Where Temple's bound loses for ¹Σ⁺, ³Σ⁺ and ³Π in LiH₅⁶⁺ (line, R = 1.5 bohr)

Two electrons move in the continuum around fixed nuclei: H(1), Li, H(2), H(3), H(4) and H(5) lie on a line in that order, with spacing R, where R = 1.5. In atomic units Ĥ = h₁ + h₂ + 1/r₁₂, with h = −∇²/2 − 1/r_H(1) − 3/r_Li − 1/r_H(2) − 1/r_H(3) − 1/r_H(4) − 1/r_H(5). Energies omit the nuclear repulsion, 3·1/1.5 + 2·3/1.5 + 3·1/3 + 3/3 + 2·1/4.5 + 3/4.5 + 1/6 + 3/6 + 1/7.5 ≈ 9.911. The point group is C∞v, of whose rotations about the z axis only multiples of 45° are used to sort the states. In each of the sectors ¹Σ⁺ (totally symmetric), ³Σ⁺ and ³Π (transforming like x), the levels are E₀ ≤ E₁ ≤ …, with each multiplet counted once. How is a trial function's residual spread over kinetic energy, and what does weighting it gain?

Bounds are rounded outwards (lower ones and ρ down, upper ones up), and gaps and percentages come from the printed numbers. Gaps, w and w·m are rounded up, and shares of ‖r‖² down.

Certified lower bounds on the levels of h include −6.564 (1σ), −3.729 (2σ), −3.175 (3σ), −3.003 (4σ), −2.910 (1π), −2.249 (2π) and −1.869 (3π). Their sums bound the levels of Ĥ, as the repulsion is positive. Bazley's projection, 1/r₁₂ ≥ (Q r₁₂ Q)⁻¹ with Q spanned by the pairs of 28 orbitals, restores part of it:

sector | some low configurations without repulsion | Bazley's E₀ ≥ | Bazley's E₁ ≥
¹Σ⁺ | (1σ)² −13.128, 1σ 2σ −10.293, 1σ 3σ −9.739 | −11.565 | −9.705
³Σ⁺ | 1σ 2σ −10.293, 1σ 3σ −9.739, 1σ 4σ −9.567 | −9.741 | −9.301
³Π | 1σ 1π −9.474, 1σ 2π −8.813, 1σ 3π −8.433 | −8.797 | −8.416

For a normalized ψ of K symmetrized correlated Gaussians, λ = ⟨Ĥ⟩ is an upper bound and r = (Ĥ − λ)ψ is the residual. If λ < ρ ≤ E₁, then (Ĥ − E₀)(Ĥ − ρ) ≥ 0, which gives Temple's E₀ ≥ λ − ‖r‖²/(ρ − λ). Even with half its kinetic energy, h is certified to stay above −14. So with T the electrons' kinetic energy and any s > 0, Ĥ + c ≥ (T + s)/2 for c = 28 + s/2. Dividing the product by Ĥ + c discounts the residual's short wavelengths, and gives the weighted bound E₀ ≥ λ − μ(ρ + c)/(ρ − λ) for a certified μ ≥ 2⟨r|(T + s)⁻¹|r⟩. Both norms are rounded up far enough to cover the rounding of λ.

Both norms come from m(t) = ⟨r|exp(−tT)|r⟩, in which kinetic energies above about 1/t are damped: ‖r‖² = m(0), and μ must be at least 2∫exp(−st)m(t)dt over t > 0. That integrand is convex, so trapezoids overestimate it, and any μ ≥ Σ w·m will do. The weight w is exp(−st) times the lengths of the intervals beside t, with 2/s for the unbounded one. Each sector's first table has m for several bases, and that sum for the largest, all rounded up. Its second compares some smaller bases' gaps with their error, estimated by the height δ of their λ above the best one.

¹Σ⁺ has ρ = −9.705, s = 10 and c = 33:

t | m, K = 16 | m, K = 64 | m, K = 256 | w | w·m
0 | 8.09 | 1.47 | 0.302 | 2.00×10⁻⁷ | 6.04×10⁻⁸
2×10⁻⁷ | not computed | not computed | 0.0375 | 1.00×10⁻⁶ | 3.75×10⁻⁸
1×10⁻⁶ | not computed | not computed | 0.00677 | 4.80×10⁻⁶ | 3.25×10⁻⁸
5×10⁻⁶ | not computed | 0.207 | 0.00162 | 1.90×10⁻⁵ | 3.08×10⁻⁸
2×10⁻⁵ | not computed | 0.0827 | 0.000580 | 9.50×10⁻⁵ | 5.51×10⁻⁸
0.0001 | 1.68 | 0.0319 | 0.000201 | 0.000480 | 9.65×10⁻⁸
0.0005 | 0.481 | 0.0101 | 7.31×10⁻⁵ | 0.00190 | 1.39×10⁻⁷
0.002 | 0.182 | 0.00302 | 2.75×10⁻⁵ | 0.00932 | 2.57×10⁻⁷
0.01 | 0.0539 | 0.000701 | 6.69×10⁻⁶ | 0.0435 | 2.92×10⁻⁷
0.05 | 0.0118 | 0.000128 | 9.62×10⁻⁷ | 0.116 | 1.12×10⁻⁷
0.2 | 0.00169 | 2.03×10⁻⁵ | 1.01×10⁻⁷ | 0.0474 | 4.79×10⁻⁹

The sum is at most 1.12×10⁻⁶. With μ = 1.12×10⁻⁶ and λ = −11.4092944 the gap is 1.12×10⁻⁶·23.295/1.7042944 ≤ 0.0000154, against Temple's 0.302/1.7042944 ≤ 0.178. So E₀ ∈ [−11.4093098, −11.4092944].

K | λ | δ | ‖r‖² | μ | Temple gap/δ | weighted gap/δ
1 | −10.619 | 0.790 | 40.5 | 1.18 | 56 | 38
2 | −11.200 | 0.209 | 36.0 | 0.367 | 115 | 27
4 | −11.345 | 0.0643 | 23.0 | 0.107 | 218 | 24
8 | −11.391 | 0.0183 | 13.1 | 0.0294 | 425 | 22

³Σ⁺ has ρ = −9.301, s = 10 and c = 33:

t | m, K = 16 | m, K = 64 | m, K = 256 | w | w·m
0 | 8.93 | 2.35 | 0.443 | 5.00×10⁻⁶ | 2.22×10⁻⁶
5×10⁻⁶ | not computed | not computed | 0.0377 | 2.00×10⁻⁵ | 7.54×10⁻⁷
2×10⁻⁵ | not computed | not computed | 0.0149 | 9.50×10⁻⁵ | 1.42×10⁻⁶
0.0001 | not computed | 0.265 | 0.00410 | 0.000480 | 1.97×10⁻⁶
0.0005 | 1.57 | 0.105 | 0.00120 | 0.00190 | 2.28×10⁻⁶
0.002 | 0.682 | 0.0367 | 0.000401 | 0.00932 | 3.74×10⁻⁶
0.01 | 0.225 | 0.00975 | 0.000102 | 0.0435 | 4.44×10⁻⁶
0.05 | 0.0548 | 0.00207 | 1.76×10⁻⁵ | 0.116 | 2.05×10⁻⁶
0.2 | 0.0122 | 0.000324 | 2.12×10⁻⁶ | 0.0474 | 1.01×10⁻⁷

The sum is at most 1.90×10⁻⁵. With μ = 1.90×10⁻⁵ and λ = −9.73004 the gap is 1.90×10⁻⁵·23.699/0.42904 ≤ 0.00105, against Temple's 0.443/0.42904 ≤ 1.04. So E₀ ∈ [−9.73109, −9.73004].

K | λ | δ | ‖r‖² | μ | Temple gap/δ | weighted gap/δ
2 | −9.424 | 0.306 | 24.4 | 0.332 | 648 | 209
4 | −9.580 | 0.150 | 17.2 | 0.130 | 411 | 74
8 | −9.669 | 0.0610 | 13.4 | 0.0694 | 597 | 73
16 | −9.709 | 0.0210 | 8.93 | 0.0306 | 1042 | 85

³Π has ρ = −8.416, s = 10 and c = 33 (its Gaussians also reach ³Φ, which Bazley's bound puts above −8.164):

t | m, K = 8 | m, K = 32 | m, K = 128 | w | w·m
0 | 11.1 | 3.33 | 0.733 | 2.00×10⁻⁵ | 1.47×10⁻⁵
2×10⁻⁵ | not computed | not computed | 0.0465 | 0.000100 | 4.65×10⁻⁶
0.0001 | not computed | 0.395 | 0.0154 | 0.000480 | 7.40×10⁻⁶
0.0005 | 2.59 | 0.133 | 0.00526 | 0.00190 | 1.00×10⁻⁵
0.002 | 0.772 | 0.0487 | 0.00200 | 0.00932 | 1.87×10⁻⁵
0.01 | 0.251 | 0.0164 | 0.000603 | 0.0435 | 2.63×10⁻⁵
0.05 | 0.0719 | 0.00410 | 0.000142 | 0.116 | 1.65×10⁻⁵
0.2 | 0.0182 | 0.000690 | 2.32×10⁻⁵ | 0.0474 | 1.10×10⁻⁶

The sum is at most 9.94×10⁻⁵. With μ = 9.94×10⁻⁵ and λ = −8.78035 the gap is 9.94×10⁻⁵·24.584/0.36435 ≤ 0.00671, against Temple's 0.733/0.36435 ≤ 2.02. So E₀ ∈ [−8.78706, −8.78035].

K | λ | δ | ‖r‖² | μ | Temple gap/δ | weighted gap/δ
2 | −8.567 | 0.213 | 22.6 | 0.273 | 703 | 209
4 | −8.701 | 0.0794 | 16.4 | 0.0869 | 725 | 94
8 | −8.750 | 0.0304 | 11.1 | 0.0379 | 1093 | 92

At most 2.72 m(t) of ‖r‖² can lie at kinetic energies T < 1/t, so the rest lies higher. That share is shown for the largest basis, using a lower bound on its ‖r‖². The table also gives the factors by which the error and the two norms fall as K grows, and the enclosure's width relative to the ionization energy (the ion's ground energy, from a separate trial function, less this level's upper bound: −6.560 + 11.409 = 4.849 for ¹Σ⁺, −6.560 + 9.730 = 3.170 for ³Σ⁺, −6.560 + 8.780 = 2.220 for ³Π).

sector | share of ‖r‖² | K | δ falls by | μ by | ‖r‖² by | width | seconds for the largest basis
¹Σ⁺ | 1 − 2.72·0.00677/0.300 ≥ 93% at T > 1000000 | 2 → 8 | 11 | 12 | 2.7 | 0.00032% | 77
³Σ⁺ | 1 − 2.72·0.0377/0.442 ≥ 76% at T > 200000 | 4 → 16 | 7.1 | 4.2 | 1.9 | 0.033% | 75
³Π | 1 − 2.72·0.0465/0.731 ≥ 82% at T > 50000 | 2 → 8 | 7.0 | 7.2 | 2.0 | 0.30% | 38